Landau levels with both Rashba and Dresselhaus coupling

An electron in the continuum plane has H = ½π² + 0.2(σ_xπ_y − σ_yπ_x) + ½(σ_xπ_x − σ_yπ_y) + 0.25σ_z, with π = p + 0.25(−y, x) for a field B = 0.5, Pauli matrices σ and ħ = m = e = 1. With n the Landau index, the parity (−1)ⁿσ_z is conserved. Enclose E, the third Landau level of parity −1.

Bounds, including intermediate ones, are rounded outwards (lower ones down, upper ones up). Relative gaps come from the printed numbers.

The state (n, σ_z) has energy ½(n + ½) + 0.25σ_z. The Rashba term joins (n, ↑) to (n + 1, ↓), with the squared element 2·0.5·0.2²(n + 1) = 0.04(n + 1). The Dresselhaus term joins (n, ↓) to (n + 1, ↑), with 0.25(n + 1). The sector is a chain with energies aᵢ and bonds bᵢ from i to i + 1:
i | n, spin | aᵢ | bᵢ²
0 | 0, ↓ | 0 | 0.25
1 | 1, ↑ | 1 | 0.08
2 | 2, ↓ | 1 | 0.75
3 | 3, ↑ | 2 | 0.16
4 | 4, ↓ | 2 | 1.25
5 | 5, ↑ | 3 | 0.24
6 | 6, ↓ | 3 | 1.75
7 | 7, ↑ | 4 | 0.32
8 | 8, ↓ | 4 | 2.25
9 | 9, ↑ | 5 | 0.4
10 | 10, ↓ | 5 | 2.75
11 | 11, ↑ | 6 | 0.48

Cutting the chain gives upper bounds. For lower bounds, Cauchy–Schwarz trades each bond b of the tail for shifts −w and −b²/w of its two sites. If the tail then stays above ε, there are at most as many levels below ε as negative pivots dᵢ = aᵢ − ε − bᵢ²/dᵢ₊₁.

Keep 5 sites, with w alternating between 0.76 and 0.22 from b₄ on. Site 5 becomes 3 − 0.22 − 1.25/0.76 ≥ 1.13, and site 6 becomes 3 − 0.76 − 0.24/0.22 ≥ 1.14. Every two sites these rise by 0.34 and 0.64. At ε = 1.13:
  d₄ = 0.87 − 0.76 ≈ 0.110
  d₃ = 0.87 − 0.16/0.110 ≈ −0.5845
  d₂ = −0.13 + 0.75/0.5845 ≈ 1.153
  d₁ = −0.13 − 0.08/1.153 ≈ −0.1994
  d₀ = −1.13 + 0.25/0.1994 ≈ 0.12
With two negative pivots, E ≥ 1.13. The plain cut at ε = 1.25 has
  d₄ = 0.75
  d₃ = 0.75 − 0.16/0.750 ≈ 0.53667
  d₂ = −0.25 − 0.75/0.53667 ≈ −1.6475
  d₁ = −0.25 + 0.08/1.6475 ≈ −0.20144
  d₀ = −1.25 + 0.25/0.20144 ≈ −0.0089
With three negative pivots, E ≤ 1.25.

Keep 10 sites, with w alternating between 0.13 and 0.59 from b₉ on. Site 10 becomes 5 − 0.59 − 0.4/0.13 ≥ 1.3330769, and site 11 becomes 6 − 0.13 − 2.75/0.59 ≥ 1.2089830. Every two sites these rise by 0.38 and 0.15. At ε = 1.1410749:
  d₉ = 3.8589251 − 0.13 ≈ 3.7289251
  d₈ = 2.8589251 − 2.25/3.7289251 ≈ 2.2555340584
  d₇ = 2.8589251 − 0.32/2.2555340584 ≈ 2.7170518267
  d₆ = 1.8589251 − 1.75/2.7170518267 ≈ 1.214844636
  d₅ = 1.8589251 − 0.24/1.214844636 ≈ 1.661368974
  d₄ = 0.8589251 − 1.25/1.661368974 ≈ 0.106533536
  d₃ = 0.8589251 − 0.16/0.106533536 ≈ −0.6429494
  d₂ = −0.1410749 + 0.75/0.6429494 ≈ 1.0254244
  d₁ = −0.1410749 − 0.08/1.0254244 ≈ −0.21909138
  d₀ = −1.1410749 + 0.25/0.21909138 ≈ 0.0000015
With two negative pivots, E ≥ 1.1410749. The plain cut at ε = 1.1410848 has
  d₉ = 3.8589152
  d₈ = 2.8589152 − 2.25/3.858915 ≈ 2.2758498
  d₇ = 2.8589152 − 0.32/2.2758498 ≈ 2.71830838
  d₆ = 1.8589152 − 1.75/2.71830838 ≈ 1.21513247
  d₅ = 1.8589152 − 0.24/1.21513247 ≈ 1.66140587
  d₄ = 0.8589152 − 1.25/1.66140587 ≈ 0.106540345
  d₃ = 0.8589152 − 0.16/0.106540345 ≈ −0.6428633
  d₂ = −0.1410848 + 0.75/0.6428633 ≈ 1.0255707
  d₁ = −0.1410848 − 0.08/1.0255707 ≈ −0.21909015
  d₀ = −1.1410848 + 0.25/0.21909015 ≈ −0.0000020
With three negative pivots, E ≤ 1.1410848.

In exact arithmetic, with gaps relative to the cyclotron energy 0.5:
sites | first w | lower | upper | relative gap | seconds
3 | 0.85 | 0.72 | 1.39 | 1.3 | 0.03
4 | 0.57 | 0.89 | 1.27 | 0.76 | 0.03
5 | 0.76 | 1.13 | 1.25 | 0.24 | 0.03
6 | 0.2 | 1.139 | 1.176 | 0.074 | 0.03
8 | 0.15 | 1.1410 | 1.1421 | 0.0022 | 0.04
10 | 0.13 | 1.1410749 | 1.1410848 | 2.0e-5 | 0.04
12 | 0.12 | 1.141075589 | 1.141075632 | 8.6e-8 | 0.03

The eigenstate's weights on sites 0 to 9 are about 0.04351, 0.22660, 0.01724, 0.03128, 0.44095, 0.19969, 0.03247, 0.00770, 4.8e-4 and 7.8e-5 (uncertified). They give ⟨σ_z⟩ ≈ −0.069.

The first three levels of each parity:
parity | level | lower | upper
+1 | 1 | 0.04071 | 0.04072
+1 | 2 | 0.54890 | 0.54891
+1 | 3 | 0.80571 | 0.80572
−1 | 1 | −0.22136 | −0.22135
−1 | 2 | 0.41218 | 0.41219
−1 | 3 | 1.14107 | 1.14108
The ground level has parity −1, and the first gap lies between 0.26206 and 0.26208, against 0.5 without spin–orbit coupling.